Effective mass along ∇x from the ground state's density, in a tetragonal lattice with space group P4/mcc

In the infinite continuum, H = −∇² + (∇²√ρ)/√ρ has ground state √ρ, where

ρ = 1 − 0.2 C₁ − 0.4 C₂
C₁ = cos x + cos y
C₂ = sin 2x sin y cos z − sin x sin 2y cos z

The coordinates are the phases of the reciprocal basis vectors, in which ∇² = ∂x² + ∂y² + 0.75∂z². For small k along ∇x the lowest band is φ|k|². Bound φ = m/m*, which is also a mean-field condensate's superfluid fraction at this density.

Bounds are rounded outwards (lower ones down, upper ones up). Percentages come from the printed numbers.

For periodic u, the state √ρ exp(iκ(x + u)) has energy κ²J, where J = ⟨ρ|∇(x + u)|²⟩ is a mean over the cell. The best u is exact to order κ², so φ = min J. Subdividing the cell proves 0.36 ≤ ρ ≤ 1.64, so φ ≥ 0.36. By Cauchy–Schwarz, any conserved current also gives a lower bound. A uniform one gives φ ≥ 1/⟨1/ρ⟩ ≥ 0.91, and straight streamlines (Leggett) the mean of each line's harmonic mean, φ ≥ 0.93. At fixed x, ρ averages to 1 − 0.2 cos x, so the best u(x) gives the harmonic mean of that, φ ≤ 0.980.

Any u has a residual r = ∇·ρ∇(x + u), and correcting it would lower J by exactly ⟨r (−∇·ρ∇)⁻¹ r⟩. Replacing ρ there by its extremes puts the minimum between J − R/0.36 and J − R/1.64, where R = ⟨r (−∇²)⁻¹ r⟩. These 24 waves are needed, with −∇²f = tf:

wave | t | mean square
f₁ = sin x | 1 | 1/2
f₂ = cos 2x sin y cos z | 5.75 | 1/8
f₃ = cos x sin 2y cos z | 5.75 | 1/8
f₄ = sin x cos y | 2 | 1/4
f₅ = cos x sin y cos z | 2.75 | 1/8
f₆ = sin 2x | 4 | 1/2
f₇ = sin 2y cos z | 4.75 | 1/4
f₈ = sin x cos y cos 2z | 5 | 1/8
f₉ = sin 2x cos 2z | 7 | 1/4
f₁₀ = cos 2x sin 2y cos z | 8.75 | 1/8
f₁₁ = sin 3x cos y | 10 | 1/4
f₁₂ = sin x cos 3y | 10 | 1/4
f₁₃ = cos 3x sin y cos z | 10.75 | 1/8
f₁₄ = cos x sin 3y cos z | 10.75 | 1/8
f₁₅ = sin 3x cos y cos 2z | 13 | 1/8
f₁₆ = sin x cos 3y cos 2z | 13 | 1/8
f₁₇ = sin 4x | 16 | 1/2
f₁₈ = sin 3x cos 3y | 18 | 1/4
f₁₉ = sin 4x cos 2z | 19 | 1/4
f₂₀ = sin 4x cos 2y | 20 | 1/4
f₂₁ = sin 2x cos 4y | 20 | 1/4
f₂₂ = sin 3x cos 3y cos 2z | 21 | 1/8
f₂₃ = sin 4x cos 2y cos 2z | 23 | 1/8
f₂₄ = sin 2x cos 4y cos 2z | 23 | 1/8

∇x·∇C₁ = −f₁ and ∇x·∇C₂ = 2 f₂ − f₃. So u = 0 has r = 0.2 f₁ − 0.8 f₂ + 0.4 f₃ and R = 0.2²×(1/2)/1 + 0.8²×(1/8)/5.75 + 0.4²×(1/8)/5.75 ≈ 0.03739, giving 0.896 ≤ φ ≤ 0.978, which gains nothing from below. Next vary u in f₁, f₂ and f₃.

−∇·(C₁∇f₁) = f₄ + f₆
−∇·(C₂∇f₁) = −(1/2) f₅ + f₁₀ − (3/2) f₁₃
−∇·(C₁∇f₂) = (15/8) f₅ + (27/8) f₁₀ + (31/8) f₁₃
−∇·(C₂∇f₂) = (1/8) f₄ + (5/16) f₈ − (5/8) f₁₁ − (5/8) f₁₂ − (13/16) f₁₅ − (13/16) f₁₆ + f₁₇ + (9/8) f₁₈ + (19/16) f₁₉ − (5/4) f₂₀ + (21/16) f₂₂ − (23/16) f₂₃
−∇·(C₁∇f₃) = (15/8) f₅ + (19/8) f₇ + (27/8) f₁₀ + (31/8) f₁₄
−∇·(C₂∇f₃) = (1/8) f₄ − (1/4) f₆ + (5/16) f₈ − (7/16) f₉ + (5/8) f₁₁ − (5/8) f₁₂ + (13/16) f₁₅ − (13/16) f₁₆ − (9/8) f₁₈ + (5/4) f₂₁ − (21/16) f₂₂ + (23/16) f₂₄

With coefficients c₁, c₂ and c₃, J = 1 − 0.2 c₁ + 0.2 c₂ − 0.1 c₃ + 0.5 c₁² + 0.71875 c₂² + 0.71875 c₃². Near its minimum, u = 0.2 f₁ − 0.14 f₂ + 0.07 f₃ has J ≈ 0.96261 and
r = 0.005 f₂ − 0.0025 f₃ + 0.0365 f₄ − 0.06625 f₅ + 0.033 f₆ + 0.03325 f₇ − 0.00875 f₈ − 0.01225 f₉ + 0.03275 f₁₀ + 0.0525 f₁₁ + 0.0175 f₁₂ − 0.2285 f₁₃ + 0.05425 f₁₄ + 0.06825 f₁₅ + 0.02275 f₁₆ − 0.056 f₁₇ − 0.0945 f₁₈ − 0.0665 f₁₉ + 0.07 f₂₀ + 0.035 f₂₁ − 0.11025 f₂₂ + 0.0805 f₂₃ + 0.04025 f₂₄.
Then R ≈ 0.001824 (its largest parts being 33% from f₁₃, 11% from f₅ and 9.1% from f₄), so 0.9575 ≤ φ ≤ 0.9615. The best u has the symmetry of ∇x·∇ρ, and all such waves up to a cutoff give:

symmetrized waves in u | J ≤ | φ ≥ | φ ≤ | width/(1 − φ) | time
12 with t ≤ 5.75 | 0.9621 | 0.9584 | 0.9613 | 7.4% | 0.5 ms
27 with t ≤ 11 | 0.9613 | 0.9596 | 0.9609 | 3.3% | 0.6 ms
64 with t ≤ 20 | 0.96080 | 0.96027 | 0.96069 | 1.1% | 0.8 ms
142 with t ≤ 36 | 0.960602 | 0.960537 | 0.960588 | 0.13% | 6 ms
316 with t ≤ 61.75 | 0.9605755 | 0.9605716 | 0.9605747 | 0.0079% | 8 ms
476 with t ≤ 81.75 | 0.96057424 | 0.96057319 | 0.96057402 | 0.0021% | 16 ms

So 1.04104418 ≤ m*/m ≤ 1.04104509. Second order in ρ − 1 gives 1 − 0.03739, which is provably too high, by about 5.2% of 1 − φ. Along ∇z, φ lies in [0.9945, 0.9946], so that direction is lighter.

Changing the modulation gives:

ρ | second order | certified φ
1 − 0.1 C₁ − 0.2 C₂ | 0.9907 | [0.9905, 0.9906]
1 − 0.4 C₂ | 0.9826 | [0.9819, 0.9820]
1 − 0.2 C₁ | 0.9800 | [0.9795, 0.9796]